The second F° level of four bosons on a centre of charge 18, by projecting the repulsion

Four identical spinless bosons of unit mass and charge −1 move around a fixed charge Z = 18. In the continuum and in atomic units, H = Σᵢ(pᵢ²/2 − 18/rᵢ) + Σᵢ<ⱼ 1/rᵢⱼ. The sector F° has L = 3 and odd parity, with multiplets at E₁ ≤ E₂ ≤ …. Enclose E₂.

Bounds and ranges are rounded outwards (lower ends down, upper ends up), with the blocks' levels rounded down. The shares kept and each step's gap come from the printed numbers.

Without repulsion the orbitals lie at −162/n², and F° begins with 1s³4f at −496.125; 1s³5f at −492.48; 1s³6f at −490.5. So E₂ ≥ −492.48. As Z → ∞ the second level becomes 1s³5f. The hydrogenic Slater integrals of 1s³5f, in units of Z, are F⁰ = 5/8 for 1s²; F⁰ = 0.04000, G³ = 1.160×10⁻⁵ for 1s5f.

For a projector P on pair functions, Cauchy–Schwarz gives 1/r₁₂ ≥ P(P r₁₂ P)⁻¹P (Bazley). With a single function this replaces ⟨1/r₁₂⟩ by 1/⟨r₁₂⟩. At Z = 18 the six pairs of 1s³5f F° are:
pair | number | ⟨1/r₁₂⟩ | ⟨r₁₂⟩ | share kept
1s² S | 3 | F⁰ = 11.25 | 0.1215 | 73%
1s5f F° | 3 | F⁰ + G³/7 = 0.7200 | 1.752 | 79%
Summed over pairs, that keeps 26.4 of a repulsion of 35.9.

Let P cover all pairs from 1s, 4f–5f, so that a boson outside this set feels no repulsion. Lower all omitted orbitals of each l to the first of them, written for instance ≥6f (Fox). This comparison Hamiltonian splits into blocks. The inner block, with all four in the set, has 14 states, starting at −468.411 and −465.878. The others have infinitely degenerate levels. Here are the lowest few, one for each symmetry of the core, which is named by its largest component:
1s³ S + ≥6f: −461.315 − 162/36 ≥ −465.815
1s² S + ≥2p, ≥3d: −315.772 − 162/4 − 162/9 ≥ −374.272
No such block undercuts −465.878, so E₂ ≥ −465.878.

Next we add hydrogenic shells or compact orbitals r^(l+j) exp(−36r), j = 0, 1, …, whose one-boson levels are also replaced by lower bounds. Compact (1,1) means one s and one p in all. At each step E₂ lies above the lesser of the two block columns, and below full CI in the same orbitals, all verified in interval arithmetic. Gaps are relative to 34.972, the best CI energy's rise above −492.48, and times leave out the integrals and the other moves.
step | added | states | inner block's second level | lowest other block | CI | gap | seconds | other moves tried, and their gaps
1 | 1s, 4f–5f | 14 | −465.878 | S + ≥6f at −465.815 | −456.326 | 27% | 0.2 | –
2 | compact (1,1) | 56 | −460.196 | S + ≥6f at −460.132 | −456.638 | 10% | 0.08 | 6f: 26%
3 | compact (2,2,1) | 376 | −458.807 | S + ≥6f at −458.743 | −456.988 | 5.2% | 0.5 | 6f: 9.1%
4 | compact (3,3,2,1) | 2106 | −458.403 | S + ≥6f at −458.339 | −457.096 | 3.7% | 0.7 | 6f: 4.1%
5 | 6f | 3344 | −458.396 | S + ≥7f at −457.146 | −457.475 | 2.6% | 1 | compact (5,4,3,2): 3.1%
6 | compact (5,4,3,2) | 10884 | −458.215 | S + ≥7f at −456.966 | −457.504 | 2.0% | 2.4 | 7f: 2.6%
7 | compact (7,6,5,4,3) | 96239 | −458.025 | S + ≥7f at −456.778 | −457.508 | 1.5% | 22 | 7f: 2.0%
Thus −458.025 ≤ E₂ ≤ −457.508, from step 7.

These diagnostics are uncertified, and use unrounded values. The last CI state's repulsion of 33.9 comes mainly from the pair symmetries below. The fourth column is the share that the projection misses in each step's own CI state. The last is how far the second inner level, whichever state that then is, falls if this symmetry's repulsion is dropped.
symmetry | pairs | repulsion | missed at steps 1–7 | fall
S | 3.00 | 32.1 | 27%, 6.7%, 3.3%, 2.4%, 2.4%, 1.9%, 1.3% | 32.5
F° | 3.00 | 1.79 | 19%, 19%, 19%, 18%, 4.2%, 4.0%, 3.2% | 1.93
In all 0.47 is missed, 88% of it in S pairs, against a last gap of 0.517. Traces aside, the CI state (in brackets, the inner block's) has 3.000 (3.000) s and 1.000 (1.000) f bosons, and in unscreened orbitals it includes 75% (85%) 1s³5f, 20% (10%) 1s³6f and 4.6% (4.1%) 1s³4f.

The F° continuum starts at the lowest S level of three bosons, which a separate calculation puts in [−453.06, −453.05]. So E₂ is bound by 4.44 to 4.98. Step 7's other eigenvalues put E₁ in [−460.549, −460.063]. With the inner block's next level in place of its second, the lower bound on E₃ first clears −457.508 at step 5, with −457.146, and reaches −456.778 at step 7, which proves E₃ − E₂ ≥ 0.730.

Beyond first order, Δ = E₂ + (38/25)Z² − 1.99500Z lies in [−1.455, −0.938]. Projection and CI at other charges give:
Z = 6 (1s, 4f–10f + 14 compact): E₂ in [−43.888, −43.724], Δ in [−1.138, −0.974]
Z = 10 (1s, 4f–7f + 25 compact): E₂ in [−133.246, −133.028], Δ in [−1.196, −0.978]